Gap of a valence-bond solid of spin 3

An infinite chain of sites A of spin 3 has H = Σhᵢ, with h = 2P(4) + 3P(5) + P(6) on each bond, where P(J) projects two neighbours on total spin J. Bound the bulk gap Δ.

All bounds are rounded outwards (lower ones down, upper ones up). The percentage width comes from the printed bounds, as do the percentages after “at least”, which are rounded down.

The ground state Ω has n = 3 spin-½ singlets on AA, which caps J at 3, and is unique by the AKLT argument. With x = Sᵢ·Sᵢ₊₁:
AA: J = 0, 1, 2, 3, 4, 5, 6 has x = −12, −11, −9, −6, −2, 3, 9, so h = (x + 12)(x + 11)(x + 9)(x + 6)(38x² − 533x + 1752)/3742200

Upper bounds. The single mode ΣuᵢSᵢᶻΩ is orthogonal to Ω. Sᵢᶻ raises a bond's total spin J by at most 1, so the bond costs K|uᵢ − uᵢ₊₁|², with K the product of the top J's probability, the mean squared matrix element and the first penalty. Correlations are ⟨SᵢᶻSⱼᶻ⟩ = (Sᵢ+1)(Sⱼ+1)/3 times −n/(n+2) for each bond between.
bond | J: probability | squared element | K | −n/(n+2)
AA | 0: 1/7, 1: 12/35, 2: 12/35, 3: 6/35 | 3 → 4: 11/7 | 132/245 | −3/5
For uᵢ = (−1)ⁱ a cell has energy 528/245 and squared norm 20, so Δ ≤ 132/1225. Optimizing a plane wave that alters Ω's matrix-product tensors on 1, 2, 3 sites (12, 76, 460 parameters, 3 s) gives Δ ≤ 132/1225, 0.0662, 0.0609 at a phase per cell of π. On 2 sites, waves with Sᶻ = 0, 1, 2 give 0.0662, 0.0662, 0.170.

On three sites the penalized spins of the two bonds overlap by 6j symbols. The lowest sectors of h₁ + h₂ with several states in which both bonds can be penalized:
sites | total spin | bond spins | overlaps | least nonzero level
AAA | 1 | 4 × 4 | [[3/14]] | 11/7
AAA | 2 | 4,5 × 4,5 | [[1/2,1/7], [1/7,1/42]] | (98E² − 385E + 275)(98E² − 595E + 891) = 0, E = (55 − 5√33)/28
AAA | 3 | 4,5,6 × 4,5,6 | [[97/154,17√11/154,3√13/154], [17√11/154,3/28,√143/924], [3√13/154,√143/924,1/924]] | (45276E³ − 200018E² + 207515E − 51909)(45276E³ − 343294E² + 751611E − 452903) = 0, E = 0.3728
AAA | 4 | 4,5,6 × 4,5,6 | [[9/22,13√429/462,√195/66], [13√429/462,23/84,√55/132], [√195/66,√55/132,1/132]] | (6468E³ − 28154E² + 24401E − 1573)(6468E³ − 49462E² + 99105E − 55055) = 0, E = 0.07003
AAA | 5 | 4,5,6 × 4,5,6 | [[−23/154,2√11/11,3√10/22], [2√11/11,1/2,√110/66], [3√10/22,√110/66,1/33]] | (462E² − 2203E + 2080)(462E³ − 3341E² + 5274E − 2002) = 0, E = 0.5678
AAA | 6 | 4,5,6 × 4,5,6 | [[−13/22,1/√22,3√6/11], [1/√22,2/3,2√33/33], [3√6/11,2√33/33,1/11]] | (11E² − 56E + 60)(11E² − 76E + 98) = 0, E = (28 − 2√31)/11
AAA | 7 | 4,5,6 × 4,5,6 | [[3/11,−2√11/11,2√17/11], [−2√11/11,1/2,√187/22], [2√17/11,√187/22,5/22]] | (11E − 41)(11E² − 91E + 172) = 0, E = (91 − √713)/22
AAA | 8 | 5,6 × 5,6 | [[−1/2,√3/2], [√3/2,1/2]] | 3
Over all sectors, listed or not, the nonzero levels are at least 0.07 on AAA. As H² ≥ Σ(hᵢ + hᵢ₊₁)² − Σhᵢ², and h² is at most its largest weight times h, H² ≥ γH holds with γ = 0.07 + 0.07 − 3, which is not positive.

Lower bounds. Let εₘ be the least nonzero level of m consecutive terms with open ends. Terms more than 1 apart commute, so their products are ≥ 0, and ‖h‖ ≤ 3. Squaring the block and adding its translates, as Knabe did, then gives Δ ≥ (mεₘ − 3)/(m − 1), which no length below makes positive. More flexibly, a semidefinite program makes Σᵢⱼhᵢhⱼ/(m − |i − j|) − γΣhᵢ/m + Y⊗1 − 1⊗Y ≥ 0 on the block, where Y acts on the excited states of m − 1 terms, within each total spin. Over all translates Y cancels and only distant products are missing, so H² ≥ γH and Δ ≥ γ.
m | largest matrix | εₘ ≥ | its total spin | unknowns in Y | γ | seconds
2 | 7 | 0.0700 | 4 | 3 | fails (≈ −2.1) | 0.03
3 | 33 | 0.0654 | 1 | 90 | fails (≈ −0.26) | 0.1
4 | 189 | 0.0680 | 4 | 2893 | 0.0305 | 11

What mattered at m = 4. Each version of that inequality is limited by a worst block state (uncertified), whose products at distance 0, 1, … add up to about the best γ, in units of its energy. With Y = 0 it has 17, 33, 33, 17% of its energy on successive terms, whereas Y forces equal shares.
version | % of its energy in the leading parts of h | products by distance | γ
Y = 0 | P(4): 75, P(5): 23, P(6): 2 | 2.210, −3.102, 0.413, 0.009 | none
no products beyond distance 1 | P(4): 64, P(5): 34, P(6): 2 | 2.323, −3.093 | none
full | P(4): 79, P(5): 20, P(6): 1 | 2.1828, −2.5914, 0.4292, 0.0099 | 0.0305

So 0.0305 ≤ Δ ≤ 0.0609, a width of 50% of the upper bound. The bound from the best explicit u above is too high by at least 76%. The level ε₄ exceeds Δ by at least 11%.